H₅⁴⁺ as an irregular planar cluster, lowest π state: a lower bound from the local energy, built term by term

An electron moves around these fixed nuclei, with positions (x, y, z) in bohr:
  1: charge 1 at (−7.2, 2.9, 0)
  2: charge 1 at (−3.2, −5, 0)
  3: charge 1 at (3.1, −3.1, 0)
  4: charge 1 at (0.8, 3.4, 0)
  5: charge 1 at (6.6, 1.8, 0)
E is the lowest level that is odd in z. In atomic units, without the constant repulsion between the nuclei, H = −∇²/2 + V, where V is the sum over the nuclei of −(charge)/(distance from the nucleus). The lowest such state is χ = z times a positive function, as it has no nodes beyond those that its symmetry forces. Since ∇²χ = 0, ∇²(χf) = χΔf, where Δf = ∇²f + 2∇χ·∇f/χ.
A variational calculation with many Gaussians gives E ≈ −0.6753 (computed). The task is to prove a lower bound without a basis set.

Terms that are alike share a coefficient, and are written as sums:
  Σ is over all the nuclei
  Σ_A is over nucleus 1
  Σ_B is over nucleus 2
  Σ_C is over nucleus 3
  Σ_D is over nucleus 4
  Σ_F is over nucleus 5
  Σ_K is over the pair (3, 5), 6.0 apart
  Σ_L is over the pair (4, 5), 6.0 apart
  Σ_N is over the pair (3, 4), 6.9 apart
  Σ_O is over the pair (1, 4), 8.0 apart
  Σ_P is over the pair (1, 2), 8.9 apart
  Σ_T is over the triple (3, 4, 5)
Inside a sum, a, b and d are the electron's distances from the first, second and third nucleus. So |∇a| = 1 and Δa = 4/a, and c = ∇a·∇b is the cosine of the angle between the directions to the two nuclei. Also r² = x² + y² + z².

The local energy of φ = χ exp(−S) is
  W = Hφ/φ = V + ΔS/2 − |∇S|²/2.
For any state ψ of this symmetry, integration by parts gives ⟨ψ|H − W|ψ⟩ = ∫|∇ψ − ψ∇φ/φ|²/2 ≥ 0, so E ≥ inf W (Barta's inequality). Here S must be finite inside the region. It may have cusps, but no kink across a surface, which would add a delta function to W. W is concave in the coefficients of S, so optimizing them is a convex problem with one constraint for each configuration, and only a few constraints are active. Adding a multiple of f to S changes W at the rate Δf/2 − ∇S·∇f. It can raise the best bound by at most its coefficient times the sum of these rates, weighted by the active constraints' Lagrange multipliers. Limits are for ε → 0⁺. Where W diverges, the constraint is that its leading coefficient is not negative, and the rates are those of that coefficient. The rates use the printed coefficients. Multipliers and optimized values are only computed. The multipliers add up to 1, apart from those where W diverges, and negligible ones are left out. “Proved” means that W ≥ the bound was verified for all configurations by interval arithmetic on boxes, with 1/r as a coordinate far away, and with each pole bounded through its coefficient. Proved bounds are rounded down, and the gaps and their percentages come from the bounds and E as printed.

Start with S = α Σ_A(a) + β Σ_B(a) + γ Σ_C(a) + δ Σ_D(a) + η Σ_F(a), a product of orbitals on all the nuclei. W's poles at the nuclei must not be negative, so α ≥ 1/2, β ≥ 1/2, γ ≥ 1/2, δ ≥ 1/2 and η ≥ 1/2. But far away all the ∇a are parallel, so |∇S|² tends to at least 25/4, and the best bound is only −25/8. S needs each cusp only near its own nucleus.

Each new term comes from a scan of simple ones, with additive constants sized from the variational calculation. Every candidate in turn is added, with all the coefficients roughly optimized, and one is picked by how close its bound comes to the computed E, with a penalty for a long formula. The other candidates shown are sampled afterwards, favouring those that gain, but leaving out any that beat it or nearly tie. Pairs of the candidates shown are tried too, though some may be skipped. A pair is kept only if it looks clearly better than those tried that include the term picked and have no tiny coefficient. The search also tries dropping a term that it added earlier, or changing any additive constant in it. These tries are reported only when they are adopted.

Round 1. About 390 candidates are tried for a term ζf, including these:
  f = Σ_P((a − b)²/(a + b)²), Δf = Σ_P(8(a − b)/(a(a + b)²) − 8(a − b)/(b(a + b)²) + 4(1 − c)/(a + b)² − 8(a − b)²/(a(a + b)³) − 8(a − b)²/(b(a + b)³) + 12(1 + c)(a − b)²/(a + b)⁴).
  f = Σ_K(ab/(a + b)), Δf = Σ_K(4a/(b(a + b)) + 4b/(a(a + b)) + 2c/(a + b) − 2a(3 + c)/(a + b)² − 2b(3 + c)/(a + b)² + 4ab(1 + c)/(a + b)³).
  f = ln(Σ(exp(−0.4a))), for which, with m for the sum, ∇m = Σ((−0.4 exp(−0.4a))∇a), Δm = Σ((0.16 − 1.6/a) exp(−0.4a)) and Δf = Δm/m − |∇m|²/m².
  f = Σ_B(ln(10 + a)), Δf = Σ_B(4/(a(10 + a)) − 1/(10 + a)²).
  f = Σ_F(a²/(10 + a)), Δf = Σ_F(10/(10 + a) − 8a/(10 + a)² + 2a²/(10 + a)³).
With all the coefficients optimized again:
  f | best ζ | bound
  Σ_P((a − b)²/(a + b)²) | −2.0 | −2.053
  Σ_K(ab/(a + b)) | 0.94 | −1.872
  ln(Σ(exp(−0.4a))) | −1.3 | −0.694
  Σ_B(ln(10 + a)) | 6.8 | −2.356
  Σ_F(a²/(10 + a)) | −0.24 | −2.681
Keep ln(Σ(exp(−0.4a))), so that S = α Σ_A(a) + β Σ_B(a) + γ Σ_C(a) + δ Σ_D(a) + η Σ_F(a) + ζ ln(Σ(exp(−0.4a))).
With ζ = −1.34, η = 0.063, δ = 0.1, γ = 0.13, β = 0.033 and α = 0.05, E ≥ −0.6951 is proved, which leaves a gap of 0.020 to the computed E.
At the optimum, the active constraints are:
  (1) (1.5, −0.1, 3), 4.5 from nucleus 3: multiplier 0.75
  (2) (3.9, −5, 0), 2.1 from nucleus 3: multiplier 0.11
  (3) (0.8, 5.5, 0), 2.1 from nucleus 4: multiplier 0.1
  (4) (7.5, 2.1, 0), 0.95 from nucleus 5: multiplier 0.04

Round 2. About 360 candidates are tried for a term κf, including these:
  f = Σ_K((a − b)³), Δf = Σ_K(−12a²/b + 48a + 12b²/a − 48b − 12ac + 12bc).
  f = ln(2 Σ_A(exp(−0.6a)) + Σ_B(exp(−0.6a)) + Σ_C(exp(−0.6a)) + Σ_D(exp(−0.6a)) + Σ_F(exp(−0.6a))).
  f = Σ_N((a − b)⁴), Δf = Σ_N(16(a − b)³/a − 16(a − b)³/b + 24(1 − c)(a − b)²).
  f = Σ_P(ln(a² + b²)), Δf = Σ_P(20/(a² + b²) − 4a²/(a² + b²)² − 4b²/(a² + b²)² − 8abc/(a² + b²)²).
With all the coefficients optimized again:
  f | rates at (1), (2), (3), (4) | weighted sum | best κ | bound
  Σ_K((a − b)³) | −5.4, 28, −1.4, −170 | −7.9 | −0.00015 | −0.6938
  ln(2 Σ_A(exp(−0.6a)) + Σ_B(exp(−0.6a)) + Σ_C(exp(−0.6a)) + Σ_D(exp(−0.6a)) + Σ_F(exp(−0.6a))) | 0.066, −0.055, −0.058, −0.69 | 0.010 | 0.28 | −0.6918
  Σ_N((a − b)⁴) | 0.22, −970, −880, 0.0011 | −190 | −0.000034 | −0.6902
  Σ_P(ln(a² + b²)) | 0.019, −0.074, −0.064, −0.10 | −0.0043 | no gain (meaning under about 1% of what is left to gain)
Keep Σ_N((a − b)⁴), so that S = α Σ_A(a) + β Σ_B(a) + γ Σ_C(a) + δ Σ_D(a) + η Σ_F(a) + ζ ln(Σ(exp(−0.4a))) + κ Σ_N((a − b)⁴).
With κ = −0.00003, ζ = −1.24, η = 0.12, δ = 0.096, γ = 0.09, β = 0.087 and α = 0.045, E ≥ −0.6908 is proved, which leaves a gap of 0.016.
At the optimum, the active constraints are:
  (1) (1.7, −0.1, 2.9), 4.4 from nucleus 3: multiplier 0.615
  (2) (3.7, −2.9, 2.5), 2.6 from nucleus 3: multiplier 0.16
  (3) (1.5, 4.1, 2.6), 2.8 from nucleus 4: multiplier 0.14
  (4) (8.1, 2.4, 0), 1.6 from nucleus 5: multiplier 0.04
  (5) (−4.3, −6.1, 0), 1.6 from nucleus 2: multiplier 0.04
  (6) (−7.7, 3.1, 0), 0.54 from nucleus 1: multiplier 0.005

Round 3. About 360 candidates are tried for a term νf, including these:
  f = Σ_F(ln(10 + a²)), Δf = Σ_F(10/(10 + a²) − 4a²/(10 + a²)²).
  f = Σ_L((a − b)³), Δf = Σ_L(−12a²/b + 48a + 12b²/a − 48b − 12ac + 12bc).
  f = Σ_F(ln(10 + a)), Δf = Σ_F(4/(a(10 + a)) − 1/(10 + a)²).
  f = Σ_P((a − b)²/(a + b)²).
  f = ln(Σ(1/(20 + a)²)), for which, with m for the sum, ∇m = Σ((−2/(20 + a)³)∇a), Δm = Σ(6/(20 + a)⁴ − 8/(a(20 + a)³)) and Δf = Δm/m − |∇m|²/m².
  f = ln(Σ_A(exp(−0.6a)) + 2 Σ_B(exp(−0.6a)) + Σ_C(exp(−0.6a)) + Σ_D(exp(−0.6a)) + Σ_F(exp(−0.6a))).
With all the coefficients optimized again:
  f | rates at (1), (2), (3), (4), (5), (6) | weighted sum | best ν | bound
  Σ_F(ln(10 + a²)) | −0.0029, −0.0075, −0.023, 0.13, −0.11, −0.10 | −0.0059 | −0.11 | −0.6898
  Σ_L((a − b)³) | −4.6, 1.9, −11, −80, −0.41, 13 | −7.2 | −0.00015 | −0.6896
  Σ_F(ln(10 + a)) | 0.00029, −0.00079, −0.0045, 0.026, −0.032, −0.030 | −0.00097 | −0.66 | −0.6898
  Σ_P((a − b)²/(a + b)²) | 0.0032, 0.00034, 0.00031, 0.0010, −0.052, −0.88 | −0.0044 | no gain
  ln(Σ(1/(20 + a)²)) | −0.0037, 0.0043, 0.0092, 0.018, 0.013, −0.072 | 0.00058 | 2.9 | −0.6887
  ln(Σ_A(exp(−0.6a)) + 2 Σ_B(exp(−0.6a)) + Σ_C(exp(−0.6a)) + Σ_D(exp(−0.6a)) + Σ_F(exp(−0.6a))) | 0.056, −0.028, 0.014, −0.17, −0.23, −1.7 | 0.0074 | 0.12 | −0.6897
Keep ln(Σ(1/(20 + a)²)), so that S = α Σ_A(a) + β Σ_B(a) + γ Σ_C(a) + δ Σ_D(a) + η Σ_F(a) + ζ ln(Σ(exp(−0.4a))) + κ Σ_N((a − b)⁴) + ν ln(Σ(1/(20 + a)²)).
With ν = 2.9, κ = −0.00004, ζ = −1.42, η = 0.16, δ = 0.12, γ = 0.119, β = 0.12 and α = 0.082, E ≥ −0.689 is proved, which leaves a gap of 0.014.

Round 4. About 360 candidates are tried for a term τf, including these:
  f = Σ_K(ln(3 + (a − b)²)), Δf = Σ_K(8(a − b)/(a(3 + (a − b)²)) − 8(a − b)/(b(3 + (a − b)²)) + 4(1 − c)/(3 + (a − b)²) + 8(a − b)²(c − 1)/(3 + (a − b)²)²).
  f = ln(Σ_A(exp(−0.5a)) + 1.5 Σ_B(exp(−0.5a)) + Σ_C(exp(−0.5a)) + Σ_D(exp(−0.5a)) + Σ_F(exp(−0.5a))).
  f = Σ_K(ln(30 + (a − b)²)), Δf = Σ_K(8(a − b)/(a(30 + (a − b)²)) − 8(a − b)/(b(30 + (a − b)²)) + 4(1 − c)/(30 + (a − b)²) + 8(a − b)²(c − 1)/(30 + (a − b)²)²).
  f = ln(Σ_A(exp(−0.6a)) + Σ_B(exp(−0.6a)) + Σ_C(exp(−0.6a)) + Σ_D(exp(−0.6a)) + 2 Σ_F(exp(−0.6a))).
With all the coefficients optimized again:
  f | best τ | bound
  Σ_K(ln(3 + (a − b)²)) | no gain
  ln(Σ_A(exp(−0.5a)) + 1.5 Σ_B(exp(−0.5a)) + Σ_C(exp(−0.5a)) + Σ_D(exp(−0.5a)) + Σ_F(exp(−0.5a))) | 0.57 | −0.6867
  Σ_K(ln(30 + (a − b)²)) | no gain
  ln(Σ_A(exp(−0.6a)) + Σ_B(exp(−0.6a)) + Σ_C(exp(−0.6a)) + Σ_D(exp(−0.6a)) + 2 Σ_F(exp(−0.6a))) | 0.22 | −0.6861
Keep ln(Σ_A(exp(−0.6a)) + Σ_B(exp(−0.6a)) + Σ_C(exp(−0.6a)) + Σ_D(exp(−0.6a)) + 2 Σ_F(exp(−0.6a))), so that S = α Σ_A(a) + β Σ_B(a) + γ Σ_C(a) + δ Σ_D(a) + η Σ_F(a) + ζ ln(Σ(exp(−0.4a))) + κ Σ_N((a − b)⁴) + ν ln(Σ(1/(20 + a)²)) + τ ln(Σ_A(exp(−0.6a)) + Σ_B(exp(−0.6a)) + Σ_C(exp(−0.6a)) + Σ_D(exp(−0.6a)) + 2 Σ_F(exp(−0.6a))).
With τ = 0.2, ν = 3.2, κ = −0.000023, ζ = −1.8, η = 0.14, δ = 0.128, γ = 0.127, β = 0.103 and α = 0.07, E ≥ −0.6864 is proved, which leaves a gap of 0.011.

Round 5. About 350 candidates are tried for a term ξf, including these:
  f = ln(Σ_A(exp(−0.4a)) + 2 Σ_B(exp(−0.4a)) + Σ_C(exp(−0.4a)) + Σ_D(exp(−0.4a)) + Σ_F(exp(−0.4a))).
  f = Σ_P(ln(a + b)), Δf = Σ_P(4/(a(a + b)) + 4/(b(a + b)) − 2(1 + c)/(a + b)²).
  f = y/(10 + r²), Δf = 8r²y/(10 + r²)³ − 14y/(10 + r²)².
  f = ln(0.5 Σ_A(exp(−0.5a)) + Σ_B(exp(−0.5a)) + Σ_C(exp(−0.5a)) + Σ_D(exp(−0.5a)) + Σ_F(exp(−0.5a))).
  f = Σ_L((a − b)⁴), Δf = Σ_L(16(a − b)³/a − 16(a − b)³/b + 24(1 − c)(a − b)²).
With all the coefficients optimized again:
  f | best ξ | bound
  ln(Σ_A(exp(−0.4a)) + 2 Σ_B(exp(−0.4a)) + Σ_C(exp(−0.4a)) + Σ_D(exp(−0.4a)) + Σ_F(exp(−0.4a))) | 1.2 | −0.6848
  Σ_P(ln(a + b)) | no gain
  y/(10 + r²) | no gain
  ln(0.5 Σ_A(exp(−0.5a)) + Σ_B(exp(−0.5a)) + Σ_C(exp(−0.5a)) + Σ_D(exp(−0.5a)) + Σ_F(exp(−0.5a))) | −0.23 | −0.6858
  Σ_L((a − b)⁴) | −0.0000067 | −0.6859
Keep ln(Σ_A(exp(−0.4a)) + 2 Σ_B(exp(−0.4a)) + Σ_C(exp(−0.4a)) + Σ_D(exp(−0.4a)) + Σ_F(exp(−0.4a))), so that S = α Σ_A(a) + β Σ_B(a) + γ Σ_C(a) + δ Σ_D(a) + η Σ_F(a) + ζ ln(Σ(exp(−0.4a))) + κ Σ_N((a − b)⁴) + ν ln(Σ(1/(20 + a)²)) + τ ln(Σ_A(exp(−0.6a)) + Σ_B(exp(−0.6a)) + Σ_C(exp(−0.6a)) + Σ_D(exp(−0.6a)) + 2 Σ_F(exp(−0.6a))) + ξ ln(Σ_A(exp(−0.4a)) + 2 Σ_B(exp(−0.4a)) + Σ_C(exp(−0.4a)) + Σ_D(exp(−0.4a)) + Σ_F(exp(−0.4a))).
With ξ = 1, τ = 0.3, ν = 3, κ = −0.00003, ζ = −2.98, η = 0.15, δ = 0.11, γ = 0.09, β = 0.139 and α = 0.066, E ≥ −0.6852 is proved, which leaves a gap of 0.0099.

Round 6. Try other constants in the term ln(Σ(1/(20 + a)²)), written as ln(Σ(1/(k + a)²)):
  k = 3: −0.6857
  k = 10: −0.6830
Keep k = 10, so that S = α Σ_A(a) + β Σ_B(a) + γ Σ_C(a) + δ Σ_D(a) + η Σ_F(a) + ζ ln(Σ(exp(−0.4a))) + κ Σ_N((a − b)⁴) + ν ln(Σ(1/(10 + a)²)) + τ ln(Σ_A(exp(−0.6a)) + Σ_B(exp(−0.6a)) + Σ_C(exp(−0.6a)) + Σ_D(exp(−0.6a)) + 2 Σ_F(exp(−0.6a))) + ξ ln(Σ_A(exp(−0.4a)) + 2 Σ_B(exp(−0.4a)) + Σ_C(exp(−0.4a)) + Σ_D(exp(−0.4a)) + Σ_F(exp(−0.4a))).
With ξ = 1, τ = 0.35, ν = 1.7, κ = −0.00003, ζ = −3.164, η = 0.145, δ = 0.087, γ = 0.0812, β = 0.123 and α = 0.07, E ≥ −0.6835 is proved, which leaves a gap of 0.0082.

Round 7. About 340 candidates are tried for a term θf, including these:
  f = Σ_O(ln(10 + (a − b)²)), Δf = Σ_O(8(a − b)/(a(10 + (a − b)²)) − 8(a − b)/(b(10 + (a − b)²)) + 4(1 − c)/(10 + (a − b)²) + 8(a − b)²(c − 1)/(10 + (a − b)²)²).
  f = Σ_K(b/(10 + a)), Δf = Σ_K(4/(b(10 + a)) − 4b/(a(10 + a)²) − 2c/(10 + a)² + 2b/(10 + a)³).
  f = Σ_T(abd/(a + b + d)²).
  f = Σ_N(ab/(10 + a + b)), Δf = Σ_N(4a/(b(10 + a + b)) + 4b/(a(10 + a + b)) + 2c/(10 + a + b) − 2a(3 + c)/(10 + a + b)² − 2b(3 + c)/(10 + a + b)² + 4ab(1 + c)/(10 + a + b)³).
  f = ln(Σ_A(exp(−0.6a)) + Σ_B(exp(−0.6a)) + Σ_C(exp(−0.6a)) + 0.7 Σ_D(exp(−0.6a)) + Σ_F(exp(−0.6a))).
  f = ln(2 Σ_A(exp(−0.4a)) + Σ_B(exp(−0.4a)) + Σ_C(exp(−0.4a)) + Σ_D(exp(−0.4a)) + Σ_F(exp(−0.4a))).
  f = Σ_K(b/(3 + a)), Δf = Σ_K(4/(b(3 + a)) − 4b/(a(3 + a)²) − 2c/(3 + a)² + 2b/(3 + a)³).
With all the coefficients optimized again:
  f | best θ | bound
  Σ_O(ln(10 + (a − b)²)) | −0.15 | −0.6824
  Σ_K(b/(10 + a)) | −0.22 | −0.6829
  Σ_T(abd/(a + b + d)²) | no gain
  Σ_N(ab/(10 + a + b)) | no gain
  ln(Σ_A(exp(−0.6a)) + Σ_B(exp(−0.6a)) + Σ_C(exp(−0.6a)) + 0.7 Σ_D(exp(−0.6a)) + Σ_F(exp(−0.6a))) | −0.069 | −0.6829
  ln(2 Σ_A(exp(−0.4a)) + Σ_B(exp(−0.4a)) + Σ_C(exp(−0.4a)) + Σ_D(exp(−0.4a)) + Σ_F(exp(−0.4a))) | 1.3 | −0.6810
  Σ_K(b/(3 + a)) | no gain
Keep ln(2 Σ_A(exp(−0.4a)) + Σ_B(exp(−0.4a)) + Σ_C(exp(−0.4a)) + Σ_D(exp(−0.4a)) + Σ_F(exp(−0.4a))), so that S = α Σ_A(a) + β Σ_B(a) + γ Σ_C(a) + δ Σ_D(a) + η Σ_F(a) + ζ ln(Σ(exp(−0.4a))) + κ Σ_N((a − b)⁴) + ν ln(Σ(1/(10 + a)²)) + τ ln(Σ_A(exp(−0.6a)) + Σ_B(exp(−0.6a)) + Σ_C(exp(−0.6a)) + Σ_D(exp(−0.6a)) + 2 Σ_F(exp(−0.6a))) + ξ ln(Σ_A(exp(−0.4a)) + 2 Σ_B(exp(−0.4a)) + Σ_C(exp(−0.4a)) + Σ_D(exp(−0.4a)) + Σ_F(exp(−0.4a))) + θ ln(2 Σ_A(exp(−0.4a)) + Σ_B(exp(−0.4a)) + Σ_C(exp(−0.4a)) + Σ_D(exp(−0.4a)) + Σ_F(exp(−0.4a))).
With θ = 1.3, ξ = 1.2, τ = 0.4, ν = 1.7, κ = −0.00004, ζ = −4.75, η = 0.157, δ = 0.063, γ = 0.07, β = 0.127 and α = 0.088, E ≥ −0.6812 is proved, which leaves a gap of 0.0059.

In all, S = 0.088 Σ_A(a) + 0.127 Σ_B(a) + 0.07 Σ_C(a) + 0.063 Σ_D(a) + 0.157 Σ_F(a) − 4.75 ln(Σ(exp(−0.4a))) − 0.00004 Σ_N((a − b)⁴) + 1.7 ln(Σ(1/(10 + a)²)) + 0.4 ln(Σ_A(exp(−0.6a)) + Σ_B(exp(−0.6a)) + Σ_C(exp(−0.6a)) + Σ_D(exp(−0.6a)) + 2 Σ_F(exp(−0.6a))) + 1.2 ln(Σ_A(exp(−0.4a)) + 2 Σ_B(exp(−0.4a)) + Σ_C(exp(−0.4a)) + Σ_D(exp(−0.4a)) + Σ_F(exp(−0.4a))) + 1.3 ln(2 Σ_A(exp(−0.4a)) + Σ_B(exp(−0.4a)) + Σ_C(exp(−0.4a)) + Σ_D(exp(−0.4a)) + Σ_F(exp(−0.4a)))
gives E ≥ −0.6812. The gap is 0.87% of the binding energy, −E.